Frustrating spins 1 and 3/2 on a triakis tetrahedron

Sites 1, 3, 5, 8 have spin s = 3/2; sites 2, 4, 6, 7 have spin s = 1. H = Σ J Sᵢ·Sⱼ over 18 bonds:
J = 1 on 1–2, 1–4, 1–7, 2–3, 2–8, 3–4, 3–6, 4–5, 5–6, 5–7, 6–8, 7–8
J = x on 2–4, 2–6, 2–7, 4–6, 4–7, 6–7
As x rises from 0, bound the first point x* at which the ground state's total spin changes.

Bounds are rounded outwards (lower ones down, upper ones up), and the intercepts and slopes of the states' lines are rounded up. Percentages come from the printed bounds.

Write H = A + xB. For x ≤ 0, Lieb–Mattis applies to the sublattices {1,3,5,8} and {2,4,6,7}, of spins 4×3/2 = 6 and 4×1 = 4, so S = 2. Let E be the lowest energy with S = 2, and F that of the other 10 sectors. Certified diagonalization (0.4 s) gives, at x = 0:
S | multiplets | energy ≥ | slope ⟨B⟩ ≤
0 | 168 | −16.111 | 5.333
1 | 451 | −18.838 | 5.552
2 | 601 | −21.659 | 5.675
3 | 598 | −19.334 | 5.708
4 | 482 | −16.240 | 5.750
5 | 322 | −12.383 | 5.800
The 5 sectors left out have energy ≥ −7.769.

Split B into solvable pieces, with S(…) summing spins:
  0.5 S(2,4,6,7)² ≥ 0
Subtract the squares' s(s+1) terms, 2×2 = 4. So B ≥ −4. By Weyl, F ≥ −19.334 − 4x while E's state at x = 0 gives E ≤ −21.658 + 5.675x, so x* ≥ 2.324/9.675 ≥ 0.240.

E and F are concave, so they lie above their chords and below their states' lines ⟨A⟩ + x⟨B⟩. The spin holds while one of E's lines is under F's chords, and has changed once one of F's lines is under E's chords. A coarse scan first finds the spin changed at x = 1.5, so start there.
x = 1.5: E ≥ −14.401 with line −17.78 + 2.254x, and F ≥ −14.561 (S = 3) with line −15.183 + 0.415x.
  −21.658 + 5.675x minus F's chord is −2.324 at 0 and 1.4155 at 1.5, so x* ≥ 1.5×2.324/3.7395 ≥ 0.93.
  −15.183 + 0.415x minus E's chord is 6.476 at 0 and −0.1595 at 1.5, so x* ≤ 1.5×6.476/6.6355 ≤ 1.47.
x = 1.2: E ≥ −15.4 with line −20.381 + 4.152x, and F ≥ −14.777 (S = 3) with line −15.942 + 0.973x.
  [0, 1.2] is safe: at worst, at 1.2, −15.398 < −14.777.
  −17.78 + 2.254x minus F's chord is −0.2982 at 1.2 and 0.162 at 1.5, so x* ≥ 1.2 + 0.3×0.2982/0.4602 ≥ 1.394.
  −15.183 + 0.415x minus E's chord is 0.715 at 1.2 and −0.1595 at 1.5, so x* ≤ 1.2 + 0.3×0.715/0.8745 ≤ 1.446.
x = 1.42: E ≥ −14.609 with line −18.748 + 2.916x, and F ≥ −14.602 (S = 3) with line −15.442 + 0.593x.
  [1.2, 1.42] is safe: at worst, at 1.42, −14.607 < −14.602.
  −18.748 + 2.916x minus F's chord is −0.00528 at 1.42 and 0.187 at 1.5, so x* ≥ 1.42 + 0.08×0.00528/0.19228 ≥ 1.4221.
  −15.442 + 0.593x minus E's chord is 0.00906 at 1.42 and −0.1515 at 1.5, so x* ≤ 1.42 + 0.08×0.00906/0.16056 ≤ 1.4246.

So 1.4221 ≤ x* ≤ 1.4246. The width is 0.18% of the lower end, and Weyl's bound reached 17% of that end. To first order in x, S = 0 would cross at (−16.111 + 21.659)/(5.675 − 5.333) ≈ 16.2. Classical spins start to cant near 1.00. Further diagonalization finds a ground state with S = 3 at x = 1.43, 1.5 and 2; S = 0 at x = 3, 5 and 10.